Raising a lower bound a few operators at a time: one N–Cl σ bond and two unpaired electrons of NCl at 1.80 Å

NCl, with its nuclei 1.80 Å apart along z. We keep 4 electrons in 4 localized ROHF/cc-pVDZ orbitals of the triplet, and freeze the other 20. Filled in the mean field: 1 = σ(N–Cl). Half filled: 2 = px(N), 3 = py(N). Empty: 4 = σ*(N–Cl).

Let a_p and b_p remove an up and a down electron from orbital p, and E_pq = a_p†a_q + b_p†b_q. Then H = Σ h_pq E_pq + ½ Σ (pq|rs) (E_pq E_rs − δ_qr E_ps) is defined by these rounded integrals, with h_pq = h_qp and (pq|rs) = (qp|rs) = (rs|pq). Any others are set to zero. That can drop small repulsion integrals, apart from their mean field, which we add to h. With that and the rounding, this H is only a model of the active space. Energies are in millihartree.
h11 = −2302, h22 = −2095, h33 = −2095, h44 = −1756, h14 = −330
(11|11) = 607, (11|22) = 478, (11|33) = 478, (11|44) = 544, (22|22) = 688, (22|33) = 619, (22|44) = 517, (33|33) = 688, (33|44) = 517, (44|44) = 549
(12|12) = 21, (13|13) = 21, (14|14) = 157, (23|23) = 34, (24|24) = 27, (34|34) = 27
(11|14) = 28, (22|14) = 162, (33|14) = 162, (44|14) = 73
(12|24) = 22, (13|34) = 22

E₀ is the lowest energy of this finite-basis H for N↑ = 3 up and N↓ = 1 down electrons. Write u_p = a_p†a_p and d_p = b_p†b_p for the occupations. ⟨H⟩ is linear in the moments, the expectation values of normal-ordered products, which make up the reduced density matrices (RDMs). As H is real, we can take the state to be real, so that a product and its adjoint have the same moment. Minimizing ⟨H⟩ over all values of the moments that meet a chosen set of necessary conditions is a semidefinite program, and gives a lower bound (the variational 2-RDM method, or bootstrap).

The N-representability conditions that we impose are:
- Sum rules: ⟨(N↑ − 3)X⟩ = ⟨(N↓ − 1)X⟩ = 0, where X is 1, a_p†a_q or b_p†b_q.
- Products of occupations have the moments of some probability distribution over determinants. Any other moment has the box bounds ±0.5.
- The square O†O has ⟨O†O⟩ ≥ 0 for every real combination O of the operators in a chosen basis, so that their moment matrix ⟨A†B⟩ is positive semidefinite. It has a block for each way of changing N↑ and N↓: a†a (with b†b and 1), a†b, b†a, aa, ba, bb, a†a†, a†b†, b†b†, a, b, a† and b†. Complete blocks give the P (pair), Q (hole pair) and G (particle–hole) conditions.

This H is small enough to diagonalize, so we do that first. To make a trial state, we take the main kets of the exact lowest state, and optimize and round their amplitudes. This trial state, which we don't normalize, gives an upper bound. In its kets, pq creates the singlet pair a_p†b_q† + a_q†b_p†, pp creates a_p†b_p†, and a lone p creates a_p†.
ψ = 50|11 2 3⟩ − 7|44 2 3⟩ + 3|12 3 4⟩ − 2|34 1 2⟩
Its energy is U ≈ −5757.712, and its correlation energy, counted from its first ket, is 26. The orbitals hold 1.95, 1.00, 1.00 and 0.05 electrons. By the gap we mean U minus the lower bound, and by a gain or loss a rise or fall of the lower bound. We also solve with complete blocks beforehand, and use that bound and E₀ to judge our progress and decide when to stop.

We start with an empty basis. The bound is then −6951.

At each step we look for single operators or small groups that would rule out the current minimizer, and shortlist them, mainly by cheap estimates that use ψ. We try each candidate by solving again, and keep the one that raises the bound most per operator. Those that we show or work through are picked afterwards: the winner, and a sample that favours large gains and violations. Choices are made before rounding, and ties or very near ties are broken arbitrarily. Gains, losses and computed bounds follow from the rounded gaps, so a very small gain or loss shows as zero. Moments, matrix entries, weights and other diagnostics are each rounded from unrounded values, so they can disagree in the last digits, or show as zero when small. Numbers are computed in floating point unless they are called proved. Proved bounds are rounded outwards, and the windows between them come from the printed numbers, as do percentages. By the minimizer we mean the optimal moments, taken near their analytic centre if they aren't unique.

The dual solution is a certificate: it writes ⟨H⟩ as the bound plus nonnegative terms, such as weighted squares. A term's slack is its value in ψ, so the slacks add up to the gap and show where the bound, or ψ, falls short. In a tight certificate, an operator's square can therefore have a large weight only if the operator nearly annihilates ψ. A certificate's split into squares isn't unique, so squares that we quote in different places can come from different splits.

Step 1. The gap is 1193. We try 12 candidates, and show 10.
(a) The minimizer has ⟨a1†b4†b1a4⟩ = −0.5 (0.00 in ψ; coefficient 314 in ⟨H⟩, counting every term with this moment), ⟨u1⟩ = 1, ⟨u4⟩ = 0, ⟨u1d1⟩ = 1 and ⟨u4d4⟩ = 0. For O = b1†a1 − b4†a4,
⟨O†O⟩ = [⟨u1⟩ − ⟨u1d1⟩] + [⟨u4⟩ − ⟨u4d4⟩] + 2⟨a1†b4†b1a4⟩ = 0.00 + 0.00 − 1.00 = −1.00, against 0.01 in ψ.
Adding b1†a1 and b4†a4 would constrain ⟨a1†b4†b1a4⟩, whose box-bound term has slack 156. They gain 157.
(b) The minimizer has ⟨d4⟩ = 0, ⟨u1u4⟩ = 0 and ⟨d1d4⟩ = 0. For O = a1†a4 + b1†b4,
⟨O†O⟩ = [⟨u4⟩ − ⟨u1u4⟩] + [⟨d4⟩ − ⟨d1d4⟩] + 2⟨a1†b4†b1a4⟩ = 0.00 + 0.00 − 1.00 = −1.00, against 0.04 in ψ.
Adding a1†a4 and b1†b4 would constrain ⟨a1†b4†b1a4⟩, whose box-bound term has slack 156. They gain 157.
(c) The minimizer has ⟨a1†a4⟩ = −0.5 (0.06 in ψ; coefficient −660 in ⟨H⟩) and ⟨d1a1†a4⟩ = 0.5 (0.06 in ψ; coefficient 56 in ⟨H⟩). For A = a1†b1†, B = a4†b1†, C = a1†b4† and D = a4†b4†,
⟨A†A⟩ = 1 − ⟨u1⟩ − ⟨d1⟩ + ⟨u1d1⟩ = 0
⟨A†B⟩ = −⟨a1†a4⟩ + ⟨d1a1†a4⟩ = 1, ⟨B†B⟩ = 1 − ⟨u4⟩ − ⟨d1⟩ + ⟨u4d1⟩ = 0
⟨A†C⟩ = −⟨b1†b4⟩ + ⟨u1b1†b4⟩ = 0.5, ⟨B†C⟩ = ⟨a1†b4†b1a4⟩ = −0.5, ⟨C†C⟩ = 1 − ⟨u1⟩ − ⟨d4⟩ + ⟨u1d4⟩ = 0
⟨A†D⟩ = ⟨a1†b1†b4a4⟩ = −0.5, ⟨B†D⟩ = −⟨b1†b4⟩ + ⟨u4b1†b4⟩ = 0.5, ⟨C†D⟩ = −⟨a1†a4⟩ + ⟨d4a1†a4⟩ = 0.5, ⟨D†D⟩ = 1 − ⟨u4⟩ − ⟨d4⟩ + ⟨u4d4⟩ = 1
So O = A − B − 0.8C + 0.5D has ⟨O†O⟩ = −4.8, against 0.13 in ψ.
Adding a1†b1†, a1†b4†, a4†b1† and a4†b4† would constrain ⟨a1†b4†b1a4⟩, ⟨a1†b1†b4a4⟩, ⟨u1b1†b4⟩, ⟨d1a1†a4⟩ and 2 more, whose box-bound terms have slack 156 + 114 + 88 + 40 + 46 = 444. They gain 581.
Gains from other candidates: a1†b1 and a4†b4 → 157; b1†a1 and b1†a4 → 135; b4a1, b2a2, b3a3 and b1a4 → 279; b4a1, b2a2 and b1a4 → 201; b4a1 and b1a4 → 157; a1†b1†, a1†b4† and a4†b1† → 415; a1†b1† and a4†b1† → 135.
We keep a1†b1†, a1†b4†, a4†b1† and a4†b4†. To see why a1†b1† and a4†b4† go together, note that a1†b1†|44 2 3⟩ = a4†b4†|11 2 3⟩. These kets have amplitudes −7 and 50 in ψ, so they cancel in a1†b1† + 0.14 a4†b4†. Its square averages to 0 in ψ, against 0.019 for a1†b1† alone. The new certificate has a4†b4† in the square of a1†b1† + 0.15 a4†b4† − 0.14 a4†b1† − 0.13 a1†b4†, with weight 1039, and its cross terms with a4†b4† supply all of the coefficient 314 of ⟨a1†b1†b4a4⟩ in ⟨H⟩.

Step 2. The gap is 612. We try 12 candidates, and show 9.
(a) The minimizer has ⟨d4a1†a4⟩ = 0.5 (0.01 in ψ; coefficient 146 in ⟨H⟩), ⟨u1d4⟩ = 0 and ⟨u4d4⟩ = 0. For O = b4a1 − b4a4,
⟨O†O⟩ = ⟨u1d4⟩ + ⟨u4d4⟩ − 2⟨d4a1†a4⟩ = 0.00 + 0.00 − 1.00 = −1.00, against 0.01 in ψ.
Adding b4a1 and b4a4 would constrain ⟨d4a1†a4⟩, whose box-bound term has slack 67. They gain 95.
(b) The minimizer has ⟨a2†b2†b3a3⟩ = −0.5 (0.00 in ψ; coefficient 68 in ⟨H⟩) and ⟨a2†b2†b1a4⟩ = −0.5 (0.00 in ψ; coefficient 44 in ⟨H⟩). For A = a2†b2†, B = a3†b3† and C = a4†b1†,
⟨A†A⟩ = 1 − ⟨u2⟩ − ⟨d2⟩ + ⟨u2d2⟩ = 0
⟨A†B⟩ = ⟨a2†b2†b3a3⟩ = −0.5, ⟨B†B⟩ = 1 − ⟨u3⟩ − ⟨d3⟩ + ⟨u3d3⟩ = 0
⟨A†C⟩ = ⟨a2†b2†b1a4⟩ = −0.5, ⟨B†C⟩ = ⟨a3†b3†b1a4⟩ = −0.5, ⟨C†C⟩ = 1 − ⟨u4⟩ − ⟨d1⟩ + ⟨u4d1⟩ = 0.00
So O = A + B + C has ⟨O†O⟩ = −3.0, against less than 0.01 in ψ.
Adding a2†b2† and a3†b3† would constrain ⟨a2†b2†b3a3⟩, ⟨a2†b2†b4a4⟩, ⟨a3†b3†b4a4⟩, ⟨a1†b4†b2a2⟩ and 5 more, whose box-bound terms have slack 34 + 27 + 27 + 22 + 108 = 218. They gain 214, and separately they gain 90 and 90.
(c) The minimizer has ⟨a3†b3†b1a4⟩ = −0.5 (0.00 in ψ; coefficient 44 in ⟨H⟩), ⟨u3⟩ = 1, ⟨u4⟩ = 0.02, ⟨d1⟩ = 0.98, ⟨d3⟩ = 0.01, ⟨u3d3⟩ = 0.01 and ⟨u4d1⟩ = 0. For O = a3†b3† + a4†b1†,
⟨O†O⟩ = [1 − ⟨u3⟩ − ⟨d3⟩ + ⟨u3d3⟩] + [1 − ⟨u4⟩ − ⟨d1⟩ + ⟨u4d1⟩] + 2⟨a3†b3†b1a4⟩ = 0.00 + 0.00 − 1.00 = −1.00, against less than 0.01 in ψ.
Adding a3†b3† would constrain ⟨a3†b3†b4a4⟩, ⟨a1†b4†b3a3⟩, ⟨a3†b3†b1a4⟩ and ⟨a1†b1†b3a3⟩, whose box-bound terms have slack 27 + 22 + 22 + 21 = 92. It gains 90.
Gains from other candidates: a1†a4 and d4 → 93; a1†b4, a2†b2 and a4†b4 → 144; a1†b4, a3†b3 and a4†b4 → 144; a1†b4 and a4†b4 → 95; b1a4 and b4a4 → 67; a2†b2† → 90.
We keep a2†b2† and a3†b3†.

Step 3. The gap is 398. We try 12 candidates, and show 9.
Terms with most slack, taking at most one from each block: 142(0.5 − ⟨d4a1†a4⟩) has 70; 134(0.5 − ⟨u4b1†b4⟩) has 68; 68(0.5 + ⟨a2†b3†b2a3⟩) has 34.
(a) The minimizer has ⟨d4a1†a4⟩ = 0.5 (0.01 in ψ; coefficient 146 in ⟨H⟩), ⟨d4⟩ = 0, ⟨u1d4⟩ = 0 and ⟨u4d4⟩ = 0. For O = a1†b4 + a4†b4,
⟨O†O⟩ = [⟨d4⟩ − ⟨u1d4⟩] + [⟨d4⟩ − ⟨u4d4⟩] − 2⟨d4a1†a4⟩ = 0.00 + 0.00 − 1.00 = −1.00, against 0.01 in ψ.
Adding a1†b4 and a4†b4 would constrain ⟨d4a1†a4⟩, whose box-bound term has slack 70. They gain 97.
(b) The minimizer has ⟨u4⟩ = 0.03 and ⟨u1u4⟩ = 0.01. For O = a1†a4 − d4,
⟨O†O⟩ = [⟨u4⟩ − ⟨u1u4⟩] + ⟨d4⟩ − 2⟨d4a1†a4⟩ = 0.02 + 0.00 − 1.00 = −0.98, against 0.03 in ψ.
Adding a1†a4 and d4 would constrain ⟨d4a1†a4⟩, whose box-bound term has slack 70. They gain 95.
(c) The minimizer has ⟨d4a1†a4⟩ = 0.5 (0.01 in ψ; coefficient 146 in ⟨H⟩) and ⟨a2†b4†b2a4⟩ = −0.5 (0.00 in ψ; coefficient 54 in ⟨H⟩). For A = a1†b4, B = a4†b4, C = a2†b2 and D = a3†b3,
⟨A†A⟩ = ⟨d4⟩ − ⟨u1d4⟩ = 0
⟨A†B⟩ = −⟨d4a1†a4⟩ = −0.5, ⟨B†B⟩ = ⟨d4⟩ − ⟨u4d4⟩ = 0
⟨A†C⟩ = −⟨a1†b2†b4a2⟩ = 0.5, ⟨B†C⟩ = −⟨a2†b4†b2a4⟩ = 0.5, ⟨C†C⟩ = ⟨d2⟩ − ⟨u2d2⟩ = 0
⟨A†D⟩ = −⟨a1†b3†b4a3⟩ = 0.5, ⟨B†D⟩ = −⟨a3†b4†b3a4⟩ = 0.5, ⟨C†D⟩ = −⟨a2†b3†b2a3⟩ = 0.5, ⟨D†D⟩ = ⟨d3⟩ − ⟨u3d3⟩ = 0
So O = A + B − 0.6C − 0.6D has ⟨O†O⟩ = −3.0, against less than 0.01 in ψ.
Adding a1†b4, a2†b2, a3†b3 and a4†b4 would constrain ⟨d4a1†a4⟩, ⟨a2†b3†b2a3⟩, ⟨a2†b4†b2a4⟩, ⟨a3†b4†b3a4⟩ and 2 more, whose box-bound terms have slack 70 + 34 + 27 + 27 + 43 = 201. They gain 229.
Gains from other candidates: u4 and b1†b4 → 66; a1†b4, a2†b2 and a4†b4 → 146; a1†b4, a3†b3 and a4†b4 → 146; b1†a4, b2†a2, b3†a3 and b4†a4 → 137; b3a1, b4a3 and b3a4 → 49; b4a1 and b4a4 → 97.
We keep a1†b4, a2†b2, a3†b3 and a4†b4. The new certificate has a1†b4 in the square of a1†b4 + 0.46 a4†b4 − 0.09 a2†b2 − 0.09 a3†b3, with weight 244, and its cross terms with a1†b4 supply all of the coefficient 44 of ⟨a1†b2†b4a2⟩ in ⟨H⟩.

In tables, O combines the new operators, and perhaps some already in the basis, so that its square has a negative average at the minimizer.

Step 4. The gap is 168.9. We try 12 candidates, and show 6.
Slack in each block or other part of the certificate, leaving out any that rounds to zero: box bounds 150, determinants 5, a†b 4, a†b† 10.
Terms with most slack: 134(0.5 − ⟨u4b1†b4⟩) has 68; 42(0.5 + ⟨a1†b2†b1a2⟩) has 21; 42(0.5 + ⟨a1†b3†b1a3⟩) has 21.
add | O | ⟨O†O⟩ | in ψ | gain
a1†b1 | a1†b1 − a2†b2 | −1.0 | 0.01 | 55.1
a4†b1 | a2†b2 + a3†b3 − 0.8 a4†b1 | −1.0 | 0.48 | 54.6
b1†a4, b4†a4 | b1†a4 + b4†a4 | −0.91 | 0.049 | 60.2
b1a1, b1a4, b4a4 | b1a4 − b4a4 − 0.3 b1a1 | −1.1 | 0.01 | 80.8
b1a4, b4a4 | b1a4 − b4a4 | −1.0 | 0.04 | 66.9
a1†b2†, a2†b1† | a1†b2† + a2†b1† | −1.0 | 0.03 | 20.9
We keep a1†b1, which flips the spin in σ(N–Cl).

Step 5. The gap is 113.8. We try 12 candidates, and show 8.
Terms with most slack: 134(0.5 − ⟨u4b1†b4⟩) has 68; 44(0.5 + ⟨a3†b1†b3a4⟩) has 20; 44(0.5 + ⟨a2†b1†b2a4⟩) has 19.
add | O | ⟨O†O⟩ | in ψ | gain
u1, u4, b1†b4 | b1†b4 − 0.9 u4 − 0.3 u1 | −1.0 | 0.17 | 62.9
u4, b1†b4 | u4 − b1†b4 | −0.94 | 0.064 | 62.8
u4, b1†b4, b4†b1 | u4 − 0.9 b1†b4 − 0.3 b4†b1 | −1.1 | 0.15 | 62.9
u4, b4†b1 | u4 − 0.4 b4†b1 | −0.21 | 0.19 | 33.5
a4†b1 | a2†b2 + a3†b3 − 0.7 a4†b1 | −0.93 | 0.35 | 41.9
b1†a4, b4†a4 | b1†a4 + b4†a4 | −1.0 | 0.05 | 64.4
b1a2, b2a4 | b2a4 + 0.4 b1a2 | −0.24 | 0.11 | 17.6
b1a4, b4a4 | b1a4 − b4a4 | −1.0 | 0.04 | 64.4
We keep a4†b1, which moves an electron from σ(N–Cl) to σ*(N–Cl) and flips its spin. Note that a1†b4|44 2 3⟩ = −a4†b1|11 2 3⟩. These kets have amplitudes −7 and 50 in ψ, so they cancel in a1†b4 − 0.14 a4†b1. Its square averages to 0 in ψ, against 0.019 for a1†b4 alone. The new certificate has a4†b1 in the square of a1†b4 + 0.2 a2†b2 + 0.2 a3†b3 − 0.17 a4†b1 + …, with weight 632, and its cross terms with a4†b1 supply all of the coefficient 44 of ⟨a2†b1†b2a4⟩ in ⟨H⟩.

Step 6. The gap is 71.9. We try 12 candidates, and show 8.
Slack by part: box bounds 68, a†b† 4.
(a) The minimizer has ⟨u4b1†b4⟩ = 0.5 (−0.01 in ψ; coefficient 146 in ⟨H⟩), ⟨u4d1⟩ = 0.02 and ⟨u4d4⟩ = 0.02. For O = b1a4 − b4a4,
⟨O†O⟩ = ⟨u4d1⟩ + ⟨u4d4⟩ − 2⟨u4b1†b4⟩ = 0.02 + 0.02 − 1.00 = −0.96, against 0.04 in ψ.
Adding b1a4 and b4a4 would constrain ⟨u4b1†b4⟩, whose box-bound term has slack 68. They gain 64.4.
(b) The minimizer has ⟨u4⟩ = 0.04, ⟨d4⟩ = 0.02 and ⟨d1d4⟩ = 0. For O = u4 − b1†b4,
⟨O†O⟩ = ⟨u4⟩ + [⟨d4⟩ − ⟨d1d4⟩] − 2⟨u4b1†b4⟩ = 0.04 + 0.02 − 1.00 = −0.94, against 0.064 in ψ.
Adding u4 and b1†b4 would constrain ⟨u4b1†b4⟩, whose box-bound term has slack 68. They gain 62.6.
(c) For O = b1†a4 + b4†a4,
⟨O†O⟩ = [⟨u4⟩ − ⟨u4d1⟩] + [⟨u4⟩ − ⟨u4d4⟩] − 2⟨u4b1†b4⟩ = 0.02 + 0.02 − 1.00 = −0.96, against 0.05 in ψ.
Adding b1†a4 and b4†a4 would constrain ⟨u4b1†b4⟩, whose box-bound term has slack 68. They gain 63.4.
Gains from other candidates: a2†a4 and b4†b2 → 1.4; u4, b1†b4 and b4†b1 → 62.7; u4 and b4†b1 → 32.5; a3†b4 and a4†b3 → 1.5; b1a1 and b4a1 → 27.0.
We keep b1a4 and b4a4. Since b4a4 takes an electron from the nearly empty σ*(N–Cl), it nearly annihilates ψ, and its square averages to only 0.019 there. The new certificate has b4a4 in the square of b4a4 − 0.92 b1a4, with weight 73.

If a square averages to −v at the minimizer, forcing it up to zero should raise the bound by about kv²/2, where k is its stiffness. A new operator often gains more than that, since it allows other squares too. One extra solve gives the stiffness of every square: 1/k = gᵀ(∇²Φ)⁻¹g, where g is the gradient of that average with respect to the independent moments, and Φ = −μ Σ log det is the interior-point solver's barrier, summed over the blocks and scalar inequalities, at the central path's point with μ = gap/200. These estimates can be a poor guide, so we leave them out at steps where box bounds account for much of the gap, and out of a step's table, or its set of worked examples, if that has an estimate far above the gap.

Step 7. The gap is 7.54. We try 12 candidates, and show 8.
Slack by part: a†b 0.3, ba 2.7, a†b† 4.5.
Terms with most slack: the square of a2†b2† + a3†b3† + 0.3 a1†b4† + 0.26 a1†b1† + … with weight 120 has 4.5; the square of b4a4 − 0.92 b1a4 with weight 73 has 2.7.
(a) The minimizer has ⟨u4b1†b4⟩ = 0.022 (−0.008 in ψ; coefficient 146 in ⟨H⟩), ⟨u1d1⟩ = 0.97, ⟨u4d1⟩ = 0.024, ⟨u4d4⟩ = 0.020, ⟨d1a1†a4⟩ = 0.08 and ⟨a1†b1†b4a4⟩ = −0.14. For O = b4a4 − 0.8 b1a4 + 0.2 b1a1,
⟨O†O⟩ = ⟨u4d4⟩ + 0.64⟨u4d1⟩ + 0.04⟨u1d1⟩ − 1.6⟨u4b1†b4⟩ + 0.4⟨a1†b1†b4a4⟩ − 0.32⟨d1a1†a4⟩ = 0.020 + 0.015 + 0.039 − 0.035 − 0.056 − 0.026 = −0.043, against 0.0001 in ψ.
Adding b1a1 would give the enlarged matrix the lowest eigenvalue −0.025, whose eigenvector's square has stiffness 14000, which suggests a gain of 4.4. It gains 3.50.
(b) The minimizer has ⟨a3†b3†b4a4⟩ = −0.09 (0.00 in ψ; coefficient 54 in ⟨H⟩) and ⟨u3d3⟩ = 0. For O = b3a3 + 0.9 b4a4,
⟨O†O⟩ = ⟨u3d3⟩ + 0.81⟨u4d4⟩ + 1.8⟨a3†b3†b4a4⟩ = 0.000 + 0.016 − 0.162 = −0.146, against 0.015 in ψ.
Adding b3a3 would give eigenvalue −0.082 and stiffness 500, so we expect 1.7. It gains 1.78.
(c) The minimizer has ⟨u1⟩ = 0.97, ⟨u4⟩ = 0.049, ⟨u1d4⟩ = 0.00, ⟨a1†a4⟩ = 0.088, ⟨d4a1†a4⟩ = 0.008 and ⟨a1†b1†b4a4⟩ = −0.138. For O = b1†a4 + 0.8 b4†a4 − 0.2 b4†a1,
⟨O†O⟩ = [⟨u4⟩ − ⟨u4d1⟩] + 0.64[⟨u4⟩ − ⟨u4d4⟩] + 0.04[⟨u1⟩ − ⟨u1d4⟩] − 1.6⟨u4b1†b4⟩ + 0.4⟨a1†b1†b4a4⟩ − 0.32[⟨a1†a4⟩ − ⟨d4a1†a4⟩] = 0.025 + 0.019 + 0.039 − 0.035 − 0.055 − 0.026 = −0.033, against 0.0086 in ψ.
Adding b1†a4, b4†a1 and b4†a4 would give eigenvalue −0.020 and stiffness 10000, so we expect 2.0. They gain 1.87.
Gains from other candidates: a2†a4 and b4†b2 → 1.68; a3†a4 and b4†b3 → 1.68; a1†b3 and a3†b1 → 1.78; b4a1 → 1.63; b2a2 → 1.78.
We keep b1a1, which takes a pair from σ(N–Cl). Note that b4a4|44 2 3⟩ = b1a1|11 2 3⟩. These kets have amplitudes −7 and 50 in ψ, so they cancel in b4a4 + 0.14 b1a1. Its square averages to 0 in ψ, against 0.019 for b4a4 alone. The new certificate has b1a1 in the square of b4a4 + 0.14 b1a1 − 0.13 b1a4, with weight 512, and its cross terms with b1a1 supply 141 of the coefficient 314 of ⟨a1†b1†b4a4⟩ in ⟨H⟩.

Step 8. The gap is 4.04. We try 13 candidates, and show 7.
Slack by part: a†b 0.18, ba 0.05, a†b† 3.81.
Terms with most slack: the square of a2†b2† + a3†b3† + 0.18 a4†b4† + 0.13 a1†b4† + … with weight 142 has 3.8.
(a) The minimizer has ⟨a3†b3†b4a4⟩ = −0.08 (0.00 in ψ; coefficient 54 in ⟨H⟩), ⟨u4⟩ = 0.04, ⟨d3⟩ = 0.00, ⟨u3u4⟩ = 0.03 and ⟨d3d4⟩ = 0. For O = a3†a4 + b4†b3,
⟨O†O⟩ = [⟨u4⟩ − ⟨u3u4⟩] + [⟨d3⟩ − ⟨d3d4⟩] + 2⟨a3†b3†b4a4⟩ = 0.010 + 0.000 − 0.160 = −0.150, against 0.003 in ψ.
Adding a3†a4 and b4†b3 would give eigenvalue −0.075 and stiffness 630, so we expect 1.8. They gain 1.56.
(b) The minimizer has ⟨a2†b2†b4a4⟩ = −0.08 (0.00 in ψ; coefficient 54 in ⟨H⟩), ⟨u2d2⟩ = 0 and ⟨u4d4⟩ = 0.02. For O = b2a2 + 0.9 b4a4,
⟨O†O⟩ = ⟨u2d2⟩ + 0.81⟨u4d4⟩ + 1.8⟨a2†b2†b4a4⟩ = 0.000 + 0.016 − 0.144 = −0.128, against 0.015 in ψ.
Adding b2a2 would give eigenvalue −0.079 and stiffness 550, so we expect 1.7. It gains 1.68.
(c) The minimizer has ⟨u3d3⟩ = 0. For O = b3a3 + 0.9 b4a4,
⟨O†O⟩ = ⟨u3d3⟩ + 0.81⟨u4d4⟩ + 1.8⟨a3†b3†b4a4⟩ = 0.000 + 0.016 − 0.144 = −0.128, against 0.015 in ψ.
Adding b3a3 would give eigenvalue −0.079 and stiffness 550, so we expect 1.7. It gains 1.68.
Gains from other candidates: a2†a4 and b4†b2 → 1.56; a3†a1 and b1†b3 → 0.45; a1†b2 and a2†b1 → 1.68; a1†b3 and a3†b1 → 1.68.
We keep b2a2, which takes a pair from px(N). The new certificate has b2a2 in the square of b2a2 + 0.25 b4a4 + 0.03 b1a1 − 0.03 b1a4, with weight 86, and its cross terms with b2a2 supply 42 of the coefficient 54 of ⟨a2†b2†b4a4⟩ in ⟨H⟩.

Step 9. The gap is 2.363. We try 10 candidates, and show 6.
Slack by part: a†b 0.15, ba 0.03, a†b† 2.18.
Terms with most slack: the square of a3†b3† + 0.13 a2†b2† + 0.1 a4†b4† + 0.09 a1†b4† + … with weight 248 has 2.2.
(a) The minimizer has ⟨a3†b3†b4a4⟩ = −0.09 (0.00 in ψ; coefficient 54 in ⟨H⟩), ⟨u3d3⟩ = 0 and ⟨u4d4⟩ = 0.02. For O = b3a3 + 0.9 b4a4,
⟨O†O⟩ = ⟨u3d3⟩ + 0.81⟨u4d4⟩ + 1.8⟨a3†b3†b4a4⟩ = 0.000 + 0.016 − 0.162 = −0.146, against 0.015 in ψ.
Adding b3a3 would give eigenvalue −0.090 and stiffness 570, so we expect 2.3. It gains 2.218.
(b) The minimizer has ⟨a1†b1†b3a3⟩ = 0.012 (0.000 in ψ; coefficient 42 in ⟨H⟩), ⟨d1⟩ = 0.975, ⟨d3⟩ = 0.003, ⟨u1d3⟩ = 0.003 and ⟨u3d1⟩ = 0.967. For O = a1†b3 + 0.7 a3†b1,
⟨O†O⟩ = [⟨d3⟩ − ⟨u1d3⟩] + 0.49[⟨d1⟩ − ⟨u3d1⟩] − 1.4⟨a1†b1†b3a3⟩ = 0.0000 + 0.0039 − 0.0168 = −0.0129, against 0 in ψ.
Adding a1†b3 and a3†b1 would give eigenvalue −0.0087 and stiffness 100000, so we expect 3.8, except that a gain can't exceed the gap. They gain 2.218, though neither helps alone.
Gains from other candidates: a3†a1 and b1†b3 → 0.596; a3†a4 and b4†b3 → 2.076; a1†b3 and a3†b4 → 1.765; a3†b4 and a4†b3 → 2.218.
We keep b3a3, which takes a pair from py(N). The new certificate has b3a3 in the square of b3a3 + 0.22 b4a4 + 0.17 b2a2 + 0.07 b1a4 + …, with weight 111, and its cross terms with b3a3 supply 48 of the coefficient 54 of ⟨a3†b3†b4a4⟩ in ⟨H⟩.

With 17 operators added, the bound is −5757.857 and the gap is 0.145. We stop here, because little is left to gain in this way.

Completing every block, which gives all of P, Q and G, would leave a gap of 0.145. Adding the T1 and T2 conditions as well, ⟨O†O + OO†⟩ ≥ 0 for every cubic O, would leave 0.145.

To see which of the first 8 choices still matter, we take each out of the final basis in turn:
operators | gain when added | loss if removed now
a1†b1†, a1†b4†, a4†b1†, a4†b4† | 581 | 194.9
a2†b2†, a3†b3† | 214 | 45.5
a1†b4, a2†b2, a3†b3, a4†b4 | 229 | 264.5
a1†b1 | 55.1 | 42.3
a4†b1 | 41.9 | 41.8
b1a4, b4a4 | 64.4 | 70.3
b1a1 | 3.50 | 2.94
b2a2 | 1.68 | 2.218

Call an orbital full if it holds over 1.5 electrons in ψ, empty if under 0.5, and otherwise half-full. This is what the bound loses when a whole class of operators is taken out of the basis, leaving aside the constant and any linear operators:
takes electrons from | puts them into | operators | loss
full | full | 1 | 42.3
empty | full | 1 | 90.5
half-full | half-full | 2 | 215.8
full | empty | 1 | 41.8
empty | empty | 1 | 93.4
full, full | – | 1 | 2.94
half-full, half-full | – | 2 | 3.89
empty, full | – | 1 | 68.3
empty, empty | – | 1 | 70.1
– | full, full | 1 | 91.7
– | empty, full | 2 | 193.4
– | half-full, half-full | 2 | 45.5
– | empty, empty | 1 | 1.253

For a proof in whole numbers, we take the conditions that we chose, and leave out operators or split blocks wherever that loses little. We then search for whole numbers near their sum-of-squares certificate for 20⟨H⟩, by lattice reduction and simulated annealing. Each Gram matrix Z below is given by its lower triangle. It is positive semidefinite, since in Gaussian elimination every pivot is positive, and so Σ Z_AB ⟨A†B⟩ ≥ 0.

a1†b4: 13093
a2†b2: −440 9124
a3†b3: −440 −680 9120
a4†b4: 1780 −540 −540 9002
a1†b1: 1564 −420 −420 −2267 6913
a4†b1: −1548 −440 −440 75 165 270
Pivots: 13093, 9109, 9052, 8705, 5964, 0.01

b4a4: 4988
b2a2: 478 2215
b3a3: 478 384 2215
b1a4: −1340 148 179 1444
b1a1: 758 57 52 −275 120
Pivots: 4988, 2169, 2116, 1016, 0.11

a1†b1†: 5987
a1†b4†: −1116 3112
a4†b1†: −2240 873 2666
a3†b3†: 368 440 261 1606
a2†b2†: 363 440 292 296 1605
a4†b4†: 834 0 −365 62 62 128
Pivots: 5987, 2904, 1756, 1436, 1415, 0.09

Sum rules: (N↑ − 3)(5600 a1†a4 + 6480 b1†b4) + (N↓ − 1)(6480 a1†a4 + 5600 b1†b4)
Subtract the averages of all these from 20⟨H⟩. For example, these coefficients of 20⟨H⟩ split as follows:
⟨a1†a4⟩: −13200 = 4480 (a†b†) − 17680 (sum rules)
⟨b1†b4⟩: −13200 = 3278 (a†b) + 2962 (a†b†) − 19440 (sum rules)
⟨u2a1†a4⟩: 5600 = 5600 (sum rules)
⟨u3a1†a4⟩: 5600 = 5600 (sum rules)
⟨a1†b1†b4a4⟩: 6280 = 3096 (a†b) + 1516 (ba) + 1668 (a†b†)
The part of the remainder that has only occupations is −15104 − 36941⟨u1⟩ − 40295⟨u2⟩ − 40294⟨u3⟩ − 32326⟨u4⟩ − 44570⟨d1⟩ − 49419⟨d2⟩ − 49414⟨d3⟩ − 53975⟨d4⟩ + 9140⟨u1u2⟩ + 9140⟨u1u3⟩ + 7740⟨u1u4⟩ + 12946⟨u1d1⟩ + 9560⟨u1d2⟩ + 9560⟨u1d3⟩ + 20861⟨u1d4⟩ + 11700⟨u2u3⟩ + 9800⟨u2u4⟩ + 9560⟨u2d1⟩ + 19064⟨u2d2⟩ + 12380⟨u2d3⟩ + 10340⟨u2d4⟩ + 9800⟨u3u4⟩ + 9560⟨u3d1⟩ + 12380⟨u3d2⟩ + 19059⟨u3d3⟩ + 10340⟨u3d4⟩ + 7040⟨u4d1⟩ + 10340⟨u4d2⟩ + 10340⟨u4d3⟩ + 14866⟨u4d4⟩ + 9140⟨d1d2⟩ + 9140⟨d1d3⟩ + 7740⟨d1d4⟩ + 11700⟨d2d3⟩ + 9800⟨d2d4⟩ + 9800⟨d3d4⟩.
Its lowest values on determinants are −115158 on u1u2u3d1, −115148 on u2u3u4d4, −115129 on u2u3u4d1, −115124 on u1u3u4d2, −115120 on u1u2u4d3 and −115088 on u1u2u3d4.
Every other moment cancels.
So E₀ ≥ −115158/20. The computed bound was −5757.857, so this shorter proof gives up 0.043.

With the trial state, we have proved −5757.900 ≤ E₀ ≤ −5757.712, a window of 0.188, or 0.72% of ψ's correlation energy. Our earlier diagonalization gave E₀ ≈ −5757.857, so the lower bound is off by 0.043 and the upper by 0.145.